19 particles with the Coulomb repulsion 1/r in a periodic 2D cell

19 identical classical particles lie in a periodic cell of area 19, which is a 1 : 3 rectangle. They and their images interact by v(r) = 1/r, in a uniform neutralizing background. Enclose e₀, the least value of the energy per particle e.

Bounds, including those on the frustration, are rounded outwards (lower ones down, upper ones up). Gaps come from the printed bounds.

The edges are 2.517, 7.55, and the wave exp(2πik·x) with indices (n₁ n₂) has k² = q/57, where q = 9n₁² + n₂². Take Ewald's split v = s + w with s = erfc(√π r)/r, and let a hat denote the Fourier transform. Then e = b + ½ Σ s(r) + ½ Σ m ŵ(k). The first sum is over a particle's partners and images, averaged over particles, and the second over k ≠ 0, with m = |Σ exp(2πik·x)|²/361. The constant is b = [−ŝ(0) − w(0)]/2 = −2. Both sums are nonnegative, and a particle's own images give 1.12×10⁻¹⁰, so e₀ ≥ −2.0000.

A Bravais lattice fits if its reciprocal basis has integer indices with determinant ±19. The best found are:
basis | q | first three r (partners) | ½ Σ s | ½ Σ m ŵ | e, at most
(1 7) (2 −5) | 58, 61 | 1.009 (2), 1.034 (2), 1.221 (2) | 0.022382 | 0.022382 | −1.95523
(1 6) (3 −1) | 45, 82 | 0.889 (2), 1.199 (2), 1.221 (2) | 0.03322 | 0.03322 | −1.9335
(2 −3) (1 8) | 45, 73 | 0.889 (2), 1.132 (2), 1.364 (2) | 0.0338 | 0.0338 | −1.9324
(2 −1) (1 9) | 37, 90 | 0.806 (2), 1.257 (2), 1.383 (2) | 0.0557 | 0.0557 | −1.8886
None of 304 numerical descents beats the first.

Following Delsarte and Yudin, move a function g(x) = Σ g_k cos(2πk·x)/19 from the first sum to the second. Both stay nonnegative if g lies below s summed over images and g_k ≥ −ŵ(k), and the bound rises by [g₀ − g(0)]/2. Linear programs find g, and Taylor bounds on boxes prove the inequality. Gaps are relative to the 0.0448 between b and the upper bound. Unused waves have g_k = 0, so their ½ Σ m ŵ is dropped, which is listed for the best trial on the same scale. The relaxed (dual) optimum can give an unused wave an impossible m ≤ −0.002, and the first with k² < 5.5 is named.
q up to | waves | lower bound | gap | dropped | violated | seconds
18 | 22 | −1.9928 | 84% | 50% | m(1 4) = −0.68 | 0.2
37 | 40 | −1.9811 | 58% | 50% | m(2 2) = −0.21 | 0.3
61 | 66 | −1.9690 | 31% | 4.1% | m(2 7) = −0.014 | 0.5
121 | 128 | −1.95693 | 3.8% | under 0.1% | m(1 11) = −0.24 | 0.4
181 | 198 | −1.95624 | 2.3% | under 0.1% | m(4 7) = −0.040 | 1.2
277 | 294 | −1.95617 | 2.1% | under 0.1% | m(0 17) = −0.024 | 0.99
So −1.95617 ≤ e₀ ≤ −1.95523.

Some waves of the best certificate, with m averaged over those related by symmetry (uncertified; 0 means zero within the solvers' tolerance):
indices | number | q | k | ŵ | ŵ + g_k | m, relaxed | m, trial
(0 1) | 2 | 1 | 0.132 | 5.59 | 5.61 | 0 | 0
(0 2) | 2 | 4 | 0.265 | 1.91 | 1.93 | 0 | 0
(0 3) | 2 | 9 | 0.397 | 0.803 | 0.807 | 0 | 0
(0 6) | 2 | 36 | 0.795 | 0.0583 | 0.0398 | 0 | 0
(2 1) | 4 | 37 | 0.806 | 0.0539 | 0.0185 | 0 | 0
(2 2) | 4 | 40 | 0.838 | 0.0427 | 0.0106 | 0 | 0
(1 6) | 4 | 45 | 0.889 | 0.0292 | 0.00837 | 0 | 0
(2 3) | 4 | 45 | 0.889 | 0.0292 | 0.0031 | 0 | 0
(0 7) | 2 | 49 | 0.927 | 0.0217 | 0.00748 | 0 | 0
(2 4) | 4 | 52 | 0.955 | 0.0174 | 0 | 0.13 | 0
(1 7) | 4 | 58 | 1.009 | 0.0114 | 0 | 0.22 | 0.50
(2 5) | 4 | 61 | 1.034 | 0.00919 | 0 | 0.46 | 0.50
(0 8) | 2 | 64 | 1.060 | 0.00746 | 0 | 0.11 | 0
(2 6) | 4 | 72 | 1.124 | 0.00431 | 0.00012 | 0 | 0
(1 8) | 4 | 73 | 1.132 | 0.00403 | 0 | 0.10 | 0
(0 9) | 2 | 81 | 1.192 | 0.00235 | 0 | 0.35 | 0
(3 0) | 2 | 81 | 1.192 | 0.00235 | 1.7×10⁻⁵ | 0 | 0
(3 1) | 4 | 82 | 1.199 | 0.00220 | 0 | 0.029 | 0
(2 7) | 4 | 85 | 1.221 | 0.00181 | 0 | 0.0036 | 0
(3 2) | 4 | 85 | 1.221 | 0.00181 | 0 | 0.34 | 0.50
(1 12) | 4 | 153 | 1.638 | 2.45×10⁻⁵ | 0.00034 | 0 | 0.50
Over all waves, and from unrounded values, the trial's ½ Σ (ŵ + g_k) m is 37% of the gap, with 37% from (1 12), and its pairs' s − g is the rest.

The infinite triangular crystal has e = −1.96052. This cell provably frustrates it, by between 0.0043 and 0.0053 per particle.